Positive kernels for the spin-3/2 chain with Heisenberg couplings 1/r²

Each site n ∈ ℤ has a spin Sₙ of length 3/2 (ħ = 1), and

H = Σₙ Σᵣ J(r) Sₙ·Sₙ₊ᵣ,

with J(r) = 1/r² for every r ≥ 1. Bound the ground-state energy per site, e, with no cut-off on the range.

Bounds are rounded outwards (lower ones down, upper ones up), and each term of a lower bound, such as the self-energy, is rounded down. Gaps and percentages come from the printed numbers.

For a block of ℓ adjacent spins with total spin T, let Q(ℓ) = T² ≥ 0. Summed over positions, it holds each pair at distance r < ℓ with weight 2(ℓ − r), and each Sₙ² with weight ℓ. Since J = 1, 1/4, 1/9, 1/16, 1/25, 1/36, … is convex, the numbers a(ℓ) = [J(ℓ − 1) − 2J(ℓ) + J(ℓ + 1)]/2 are positive: a(4) = 47/3600, a(5) = 37/7200, a(6) ≈ 0.00243, a(7) ≈ 0.00129, …. Per site, the sum of a(ℓ)Q(ℓ) over ℓ ≥ 4 is ½G(0) Sₙ² + Σᵣ G(r) Sₙ·Sₙ₊ᵣ, where G equals J for r ≥ 3 and continues inwards along a straight line, G(2) = 23/144, G(1) = 5/24 and G(0) = 37/144. G is called a positive kernel because this operator is nonnegative. Odd blocks have half-integer spin and Q ≥ 3/4, so it is even at least (3/4)[a(5) + a(7) + …] ≥ 0.0055.

Taking that operator out of H leaves J − G = 19/24 at r = 1 and 13/144 at r = 2, and the self-energy −(37/288) Sₙ² = −185/384. Apart from that constant, this is the sum of the translates of

K = (19/48) (S₁·S₂ + S₂·S₃) + (13/144) S₁·S₃,

and so at least K's lowest level per site. The sectors of K begin at −355/192 ≈ −1.849 for total spin ½ (2 multiplets), −139/64 ≈ −2.1719 for 3/2 (4), −227/192 ≈ −1.182 for 5/2 (3), 13/64 ≈ 0.203 for 7/2 (2) and 127/64 ≈ 1.984 for 9/2 (1). So e ≥ −2.1719 − 0.4818 + 0.0055 = −2.6482.

A matrix-product state of bond dimension 24, with blocks of over 49 spins bounded piecewise by Cauchy–Schwarz, gives e ≤ −2.490. It has ⟨Q(4)⟩ = 2.32, ⟨Q(5)⟩ = 3.36, ⟨Q(6)⟩ = 2.54, ⟨Q(7)⟩ = 3.32 and ⟨Q(12)⟩ = 2.85. Its Σ a(ℓ)[⟨Q(ℓ)⟩ − min Q(ℓ)] over 4 ≤ ℓ ≤ 49 is 0.060, which is 38% of the gap from −2.490 down to −2.6482.

Using only blocks with ℓ ≥ 6 gives G(0), …, G(4) ≈ 0.1011, 0.0889, 0.0767, 0.0644, 0.0522, so J − G ≈ 0.9111, 0.1733, 0.0467, 0.0103. Sharing each remaining term unevenly among its copies on five spins gives

K = 0.15 S₁·S₂ + 0.3 S₂·S₃ + 0.3111 S₃·S₄ + 0.15 S₄·S₅ + 0.05 S₁·S₃ + 0.0733 S₂·S₄ + 0.05 S₃·S₅ + 0.02335 S₁·S₄ + 0.02335 S₂·S₅ + 0.0103 S₁·S₅.

The lowest sectors of K begin at −2.286 for total spin ½, −2.36605 for 3/2, −2.080 for 5/2 and −1.686 for 7/2. So e ≥ −2.3661 − 0.1896 (self-energy) + 0.0016 (odd blocks) − 0.0004 (rounding of the couplings) = −2.5545.

Below, couplings that fit in a cluster are bounded by minimizing over density matrices with equal left and right marginals. The longer ones are each set to their least value, −3.75 J(r), or absorbed in a kernel that equals J at those distances. It is the straight line, or an optimized one that may hold any squares of weighted sums of 25 adjacent spins and reweight the odd blocks. A gap is the distance to −2.490 as a fraction of |e| ≈ 2.490.

spins | ΣJ beyond the cluster | bond by bond | gap | straight line | gap | optimized | gap | its time
3 | 0.39 | −3.919 | 57% | −2.6482 | 6.4% | −2.622 | 5.3% | 0.09 s
4 | 0.28 | −3.836 | 54% | −2.6482 | 6.4% | −2.622 | 5.3% | 0.1 s
5 | 0.22 | −3.324 | 33% | −2.554 | 2.6% | −2.545 | 2.2% | 0.3 s
6 | 0.18 | −3.288 | 32% | −2.554 | 2.6% | −2.545 | 2.2% | 6 s

Altogether −2.545 ≤ e ≤ −2.490. The lower bound comes from the table's optimized entry for five spins, by a separate certificate that is not printed. On six spins the optimized kernel leaves a gap of 0.055, 15 times smaller than the 0.798 from bounding far bonds one by one. The kernels there, and the uncertified means of Sₙ·Sₙ₊ᵣ, are:

r | J | straight-line G | optimized G | mean with the optimized G | in the trial state
0 | – | 0.072 | 0.090 | – | –
1 | 1.0 | 0.065 | 0.086 | −2.893 | −2.819
2 | 0.25 | 0.057 | 0.077 | 1.946 | 1.742
3 | 0.11 | 0.050 | 0.065 | −1.855 | −1.369
4 | 0.063 | 0.043 | 0.051 | 1.946 | 1.091
5 | 0.040 | 0.035 | 0.039 | −2.893 | −0.928